A particle in a wavy disc with the harmonics 1 and 4

A hard wall follows (ρ cos t, ρ sin t), with ρ = 1 + 0.3 cos t + 0.05 cos 4t. Bound the lowest eigenvalue λ of the continuum −∇² inside.

Bounds, including those on the sums u and v, are rounded outwards (lower ones down, upper ones up). Percentages come from the printed bounds.

The area is 1.04625π, so Faber–Krahn gives λ ≥ 5.527. In polar coordinates, these two sums solve −∇²ψ = k²ψ exactly, for k = 2.31 and 2.41:

u = J₀(2.31r) + 0.7 J₁(2.31r) cos θ + 0.06 J₂(2.31r) cos 2θ + 0.02 J₃(2.31r) cos 3θ + 0.7 J₄(2.31r) cos 4θ
v = J₀(2.41r) + 0.86 J₁(2.41r) cos θ + 0.08 J₃(2.41r) cos 3θ + 0.56 J₄(2.41r) cos 4θ

Along the part of the wall that symmetry doesn't repeat, with each term rounded to four decimals and left out if that gives zero:

t | r | u on the wall | v on the wall
0° | 1.350 | −0.2976 + 0.2056 + 0.0292 + 0.0066 + 0.1037 = 0.0475 | −0.3336 + 0.2061 + 0.0281 + 0.0938 = −0.0056
15° | 1.315 | −0.2724 + 0.2198 + 0.0253 + 0.0045 + 0.0480 = 0.0252 | −0.3118 + 0.2275 + 0.0191 + 0.0435 = −0.0217
30° | 1.235 | −0.2060 + 0.2377 + 0.0144 − 0.0396 = 0.0065 | −0.2518 + 0.2592 − 0.0361 = −0.0287
45° | 1.162 | −0.1356 + 0.2209 − 0.0036 − 0.0653 = 0.0164 | −0.1853 + 0.2490 − 0.0154 − 0.0598 = −0.0115
60° | 1.125 | −0.0962 + 0.1649 − 0.0138 − 0.0047 − 0.0294 = 0.0208 | −0.1474 + 0.1884 − 0.0205 − 0.0270 = −0.0065
75° | 1.103 | −0.0715 + 0.0879 − 0.0235 − 0.0032 + 0.0275 = 0.0172 | −0.1234 + 0.1011 − 0.0139 + 0.0253 = −0.0109
90° | 1.050 | −0.0107 − 0.0261 + 0.0467 = 0.0099 | −0.0634 + 0.0430 = −0.0204
105° | 0.947 | 0.1168 − 0.1010 − 0.0204 + 0.0023 + 0.0164 = 0.0141 | 0.0647 − 0.1208 + 0.0100 + 0.0152 = −0.0309
120° | 0.825 | 0.2785 − 0.2034 − 0.0099 + 0.0023 − 0.0100 = 0.0575 | 0.2307 − 0.2483 + 0.0102 − 0.0093 = −0.0167
135° | 0.738 | 0.3954 − 0.2861 + 0.0012 − 0.0133 = 0.0972 | 0.3526 − 0.3533 + 0.0054 − 0.0124 = −0.0077
150° | 0.715 | 0.4256 − 0.3483 + 0.0081 − 0.0059 = 0.0795 | 0.3843 − 0.4312 − 0.0055 = −0.0524
165° | 0.735 | 0.3989 − 0.3906 + 0.0146 − 0.0012 + 0.0066 = 0.0283 | 0.3563 − 0.4825 − 0.0054 + 0.0061 = −0.1255
180° | 0.750 | 0.3792 − 0.4056 + 0.0174 − 0.0018 + 0.0141 = 0.0033 | 0.3356 − 0.5002 − 0.0080 + 0.0132 = −0.1594

A fine grid with a bound on the second derivative proves u ≥ 0.0032 and v ≤ −0.0055 on the whole wall. As v(0) = 1, a nodal domain of v lies inside, so λ ≤ 2.41² = 5.8081. If u were negative somewhere inside, that nodal domain would have the level 2.31², and so by Faber–Krahn an area of at least 1.083π. The area 1.04625π is too small. So u is positive, and by Barta λ ≥ 2.31² = 5.3361, which falls short of the first bound. Linear programs for the coefficients, which must leave a margin for the gaps in the grid, give:

highest order | lower | upper | gap/upper | time
0 | 3.1 | 11.4 | 73% | 0.2 s
1 | 4.88 | 6.14 | 21% | 0.3 s
2 | 5.03 | 6.13 | 18% | 0.3 s
4 | 5.38 | 5.77 | 6.8% | 0.5 s
7 | 5.548 | 5.628 | 1.4% | 0.7 s
11 | 5.569 | 5.605 | 0.64% | 0.9 s
17 | 5.580 | 5.594 | 0.25% | 1.9 s

The best lower bound, 5.580, beats Faber–Krahn by 0.96%.